Twelve quantum particles joined as a chain of twelve: bounds from springs

Twelve distinguishable particles of mass 1 move in the two-dimensional continuum at zero total momentum. They are bonded along 1–2, 2–3, 3–4, 4–5, 5–6, 6–7, 7–8, 8–9, 9–10, 10–11, 11–12, and H = Σpᵢ²/2mᵢ + Σ_bonds v(r), with ħ = 1. Bound the ground-state energy E for v = √r and v = r³.

Bounds are rounded outwards (lower ones down, upper ones up), and the constants in their formulas in the safe direction. Percentages come from the printed numbers.

If the kinetic energy is at least Σap², with each p conjugate to its bond, then E is at least the sum of the lowest levels e(a) of ap² + v. The naive split divides each particle's 1/2m equally among its bonds. Any springs kr²/2 on the bonds give a split that wastes nothing: if their ground state has ⟨r²⟩ = D on a bond, then a = kD²/2 and p = Σₗ⟨rₗ·r⟩pₗ/⟨r²⟩ (optimized Hall–Post). In the tables D, a and e are rounded down in turn, and sums count each bond of a row. For k = 1 the normal modes' z = ω² solve (z − 1)(z − 2)(z − 3)(z² − 4z + 1)(z² − 4z + 2)(z⁴ − 8z³ + 20z² − 16z + 1) = 0, and are 0.0681, 0.268, 0.586, 1, 1.48, 2, 2.52, 3, 3.41, 3.73, 3.93, so Σω = ΣD ≈ 14.3.
bonds | naive a | D | a
1–2, 11–12 | 1/2 + 1/4 = 3/4 | 1.358147 | 0.922281
2–3, 10–11 | 1/4 + 1/4 = 1/2 | 1.293554 | 0.836640
3–4, 9–10 | 1/4 + 1/4 = 1/2 | 1.282392 | 0.822264
4–5, 8–9 | 1/4 + 1/4 = 1/2 | 1.278714 | 0.817554
5–6, 7–8 | 1/4 + 1/4 = 1/2 | 1.277276 | 0.815716
6–7 | 1/4 + 1/4 = 1/2 | 1.276882 | 0.815213

For v = √r, scaling gives e(a) ≥ 1.51575 a^(1/5). The best springs obey k ∝ 1/D^(3/4), solved by iteration (0.1 s) and rounded.
bond | naive e | e at k = 1 | tuned k | D | a | e
1–2 (×2) | 1.431 | 1.49142 | 0.93 | 1.40651 | 0.91989 | 1.49064
2–3 (×2) | 1.319 | 1.46263 | 0.98 | 1.30775 | 0.83800 | 1.46310
3–4 (×2) | 1.319 | 1.45757 | 0.99 | 1.28894 | 0.82237 | 1.45760
4–5 (×2) | 1.319 | 1.45589 | 1 | 1.27919 | 0.81816 | 1.45611
5–6 (×2) | 1.319 | 1.45524 | 1 | 1.27735 | 0.81581 | 1.45527
6–7 | 1.319 | 1.45506 | 1 | 1.27692 | 0.81526 | 1.45507
Summing over bonds gives E ≥ 14.733 (naive), 16.10056 (k = 1) and 16.10051 (tuned k). Parabolas α + 0.246 kr²/2 that touch v lie above it, so envelope theory gives Σα + Σω ≤ 10.517 + 14.122 × √0.246, and E ≤ 17.522. A Gaussian with variances sD has ⟨H⟩ ≤ 3.5304/s + 12.681 s^(1/4), so E ≤ 16.197 at s = 1.09. Write it as exp(−ρ²/4s). Any function of this hyperradius ρ sees at most −0.64190∇² + 5.9058 √ρ in 22 dimensions, the operator that reproduces those terms, so E ≤ 16.184. On a tree, a product of two-body ground states has no cross terms, so E ≤ 11 e(1) ≤ 16.674, as e(1) ≤ 1.51576.
Thus 16.10056 ≤ E ≤ 16.184. Relative to the best upper bound, the three splits fall short by 9.0%, 0.52% and 0.52%, and the envelope misses by 8.3%. After rounding, tuning the springs gains nothing.

For v = r³, scaling gives e(a) ≥ 2.18746 a^(3/5). The best springs obey k ∝ √D, solved by iteration (0.1 s) and rounded.
bond | naive e | e at k = 1 | tuned k | D | a | e
1–2 (×2) | 1.840 | 2.08380 | 1 | 1.358797 | 0.923164 | 2.08500
2–3 (×2) | 1.443 | 1.96545 | 0.98 | 1.306095 | 0.835883 | 1.96438
3–4 (×2) | 1.443 | 1.94512 | 0.98 | 1.295359 | 0.822197 | 1.94502
4–5 (×2) | 1.443 | 1.93842 | 0.98 | 1.291685 | 0.817540 | 1.93840
5–6 (×2) | 1.443 | 1.93581 | 0.98 | 1.290240 | 0.815712 | 1.93580
6–7 | 1.443 | 1.93509 | 0.98 | 1.289844 | 0.815211 | 1.93509
Summing over bonds gives E ≥ 16.667 (naive), 21.67229 (k = 1) and 21.67229 (tuned k). Parabolas α + 2.72 kr²/2 that touch v lie below it, so envelope theory gives Σα + Σω ≥ −3.903 + 14.141 × √2.72, and E ≥ 19.418. A Gaussian with variances sD has ⟨H⟩ ≤ 3.5353/s + 61.791 s^(3/2), so E ≤ 21.763 at s = 0.271. Functions of its hyperradius see at most −0.64279∇² + 0.57933 ρ³ in 22 dimensions, so E ≤ 21.748. On a tree, a product of two-body ground states has no cross terms, so E ≤ 11 e(1) ≤ 24.063, as e(1) ≤ 2.18747.
Thus 21.67229 ≤ E ≤ 21.748. Relative to the best upper bound, the three splits fall short by 23%, 0.35% and 0.35%, and the envelope misses by 11%. After rounding, tuning the springs gains nothing.